Extended Bose–Hubbard model on the kagome lattice at fixed chemical potential: moment bootstrap

Each site of the infinite kagome lattice (corner-sharing triangles) holds any number of bosons, n = b†b. A site has 4 neighbours.
H = −Σ_⟨ij⟩ (b_i†b_j + h.c.) + (3/2) Σ_⟨ij⟩ n_i n_j + 10 Σ n_i(n_i − 1) − 15 Σ n_i.
Bound e, the lowest energy per site over all particle numbers.

Bounds and proved ranges are rounded outwards (lower ends down, upper ends up). Gaps come from the rounded bounds.

For a first lower bound, dropping (b_i − b_j)†(b_i − b_j) ≥ 0 and n_i n_j ≥ 0 from every bond leaves 10n(n − 1) − 19n on each site. For n = 0, 1, 2, … this convex function starts 0, −19, −18, 3, so e ≥ −19.

Trial states give the upper bounds −12.074 from a mean-field product with ⟨n⟩ = 1.01 and |⟨b⟩| = 0.49; −12.260 from a product of clusters of 3 sites. A pair gas starts from n = 1 everywhere, with energy −12. Exciting a bond to the normalized first-order correction to its two sites costs Δ = 37/2, with matrix element τ = 2. Let ψ be the square root of a distribution that excites disjoint bonds with weight y² each, y = 0.1. As ψ ≥ 0 and no off-diagonal element of H is positive, other hops can be dropped, and a bond that is excited with probability w adds at most w(Δ − 2τ/y). The monomer–dimer recursion gives w ≥ 0.009352. With 2 bonds per site that adds at most −0.402, so e ≤ −12.402.

The bootstrap works with the moments of a large periodic lattice's ground state, which stays a ground state when averaged over the space group, complex conjugation and the global phase. Let 1 be a neighbour of site 0, and average over the choices. Then
e = −15⟨n⟩ + 10⟨b†²b²⟩ − 4⟨b₀†b₁⟩ + 3⟨n₀n₁⟩.
Minimizing this under constraints that the ground state obeys gives a lower bound. For any operators O, the matrix ⟨O†O′⟩ is positive (positivity), and ⟨[H, O]⟩ = 0 (stationarity). As no O can lower the energy, the matrix G(O, O′) = ½⟨O†[H, O′] + O′†[H, O]⟩ is positive too (stability). For example,
G(b, b) = 15⟨n⟩ − 20⟨b†²b²⟩ + 4⟨b₀†b₁⟩ − 6⟨n₀n₁⟩
G(b†, b†) = −15 + 31⟨n⟩ + 20⟨b†²b²⟩ − 4⟨b₀†b₁⟩ + 6⟨n₀n₁⟩
G(n, n) = 4⟨b₀†b₁⟩
G(b², b²) = 10⟨b†²b²⟩ − 40⟨b†³b³⟩ + 8⟨b₀†²b₀b₁⟩ − 12⟨b₀†²b₁†b₀²b₁⟩
G(b†b², b†b²) = −5⟨b†²b²⟩ − 45⟨b†³b³⟩ − 20⟨b†⁴b⁴⟩ + 8⟨b₀†²b₀b₁⟩ − 6⟨b₀†²b₁†b₀²b₁⟩ + 4⟨b₀†³b₀²b₁⟩ − 6⟨b₀†³b₁†b₀³b₁⟩
G(b†², b†²) = −20 + 224⟨n⟩ + 230⟨b†²b²⟩ + 40⟨b†³b³⟩ − 16⟨b₀†b₁⟩ + 48⟨n₀n₁⟩ − 8⟨b₀†²b₀b₁⟩ + 12⟨b₀†²b₁†b₀²b₁⟩
G(b, b†b²) = −5⟨b†²b²⟩ − 20⟨b†³b³⟩ + 4⟨b₀†²b₀b₁⟩ − 6⟨b₀†²b₁†b₀²b₁⟩

The first rung is positivity for the operators 1, b₀², b₀³, and b, b† and n on site 0 and its 4 neighbours. Later rungs add stationarity and stability, which grow with the moments in use, and these groups of operators with their adjoints (not counting any that the first rung has):
hops (8 operators): b_i†b_j, n_j on bonds at site 0
far (44 operators): b within three steps
two-step (28 operators): b_i†b_k for two-step paths that contain site 0, other than the hops
cubics (42 operators): b_i, n_i b_i, n_i b_j, b_i†b_j² on the hops' bonds
pairs (17 operators): b_i², b_i b_j there
quartics (25 operators): b_i†²b_i², b_i†²b_i b_j, n_i n_j there
integers: ⟨O†(n₀ − m)(n₀ − m − 1)O′⟩ is positive, for m = 0…3 and O of degree 2 or less
Each dual certificate is checked in interval arithmetic. Its residual is controlled by a priori bounds ⟨b†ᵏbᵏ⟩ ≤ 2.0, 1.9, 1.0, 0.44, … for k = 1, 2, …, which follow from G(bᵏ, bᵏ) ≥ 0.

Each row keeps the earlier constraints. Where there was a choice, the first column shows the gap that each candidate would leave, and the best was taken. Gaps to −12.402 are relative to the size of the best trial state's retained hopping energy, which is 0.748.
gap if added | added | moments | largest matrix | e ≥ | gap | seconds (other candidates excluded)
– | first rung | 9 | 6 | −16.174 | 504% | 0.03
– | stationarity and stability | 26 | 6 | −16.174 | 504% | 0.02
hops 95%, far 504%, two-step 195%, cubics 104%, pairs 504%, quartics 481%, integers 457% | hops | 73 | 14 | −13.109 | 95% | 0.04
far 95%, two-step 64%, cubics 67%, pairs 78%, quartics 53%, integers 95% | quartics | 183 | 39 | −12.802 | 53% | 0.1
far 53%, two-step 43%, cubics 49%, pairs 53%, integers 52% | two-step | 331 | 67 | −12.723 | 43% | 0.4
far 43%, cubics 38%, pairs 41%, integers 40% | cubics | 608 | 67 | −12.688 | 38% | 0.9
far 28%, pairs 38%, integers 38% | far | 1353 | 67 | −12.611 | 28% | 6
pairs 28%, integers 27% | integers | 1363 | 67 | −12.606 | 27% | 7
– | pairs | 1365 | 67 | −12.605 | 27% | 7
The last rung has 91 stationarity equations. Its gap is 70% without stability, 39% without cubics, 39% without hops, 38% without far, 33% without quartics, 32% without two-step, 28% without integers and still 27% without stationarity or without pairs.

Some optimal moments of the first and last rungs follow. They are uncertified, and quantities at an optimum use their unrounded values. Extremizing a moment on the last rung, with the energy held below the best trial state's, proves a range for it. A dash marks a first-rung moment that isn't in e, or a range that wasn't calculated.
moment | first rung | last rung | proved range
⟨n⟩ | 1.12 | 1.02 | 0.95 to 1.10
⟨b†²b²⟩ | 0.13 | 0.12 | 0.03 to 0.26
⟨b₀†b₁⟩ | 1.12 | 0.40 | 0.19 to 0.58
⟨n₀n₁⟩ | 1.244 | 1.015 | –
⟨b†³b³⟩ | – | 0.002 | –
At the last optimum, G(b, b†b²)² ≤ G(b, b) G(b†b², b†b²) reads 0.278² ≤ 8.33 × 0.637. The bounds leave open whether the density is exactly 1. In all, −12.605 ≤ e ≤ −12.402. Fitted to the last rung's moments, the operator A ≈ b₀ + 5.76n₀b₀ − 0.79 Σ_j b_j + 0.12n₀ Σ_j b_j − 0.58 Σ_j n_j b_j has ⟨A†A⟩ = 0.021 before rounding, against 1.0 for its first term alone, so its square is a nearly tight constraint.

With stationarity, stability, hops, quartics and two-step added, at other chemical potentials:
coefficient of Σ n | e ≥ | trial state's e | ⟨n⟩
−5 | −3.77 | −3.31 | 0.47 to 0.88
−10 | −7.94 | −7.40 | 0.71 to 1.04
−20 | −18.11 | −17.58 | 0.98 to 1.37
−25 | −24.58 | −23.92 | 1.17 to 1.61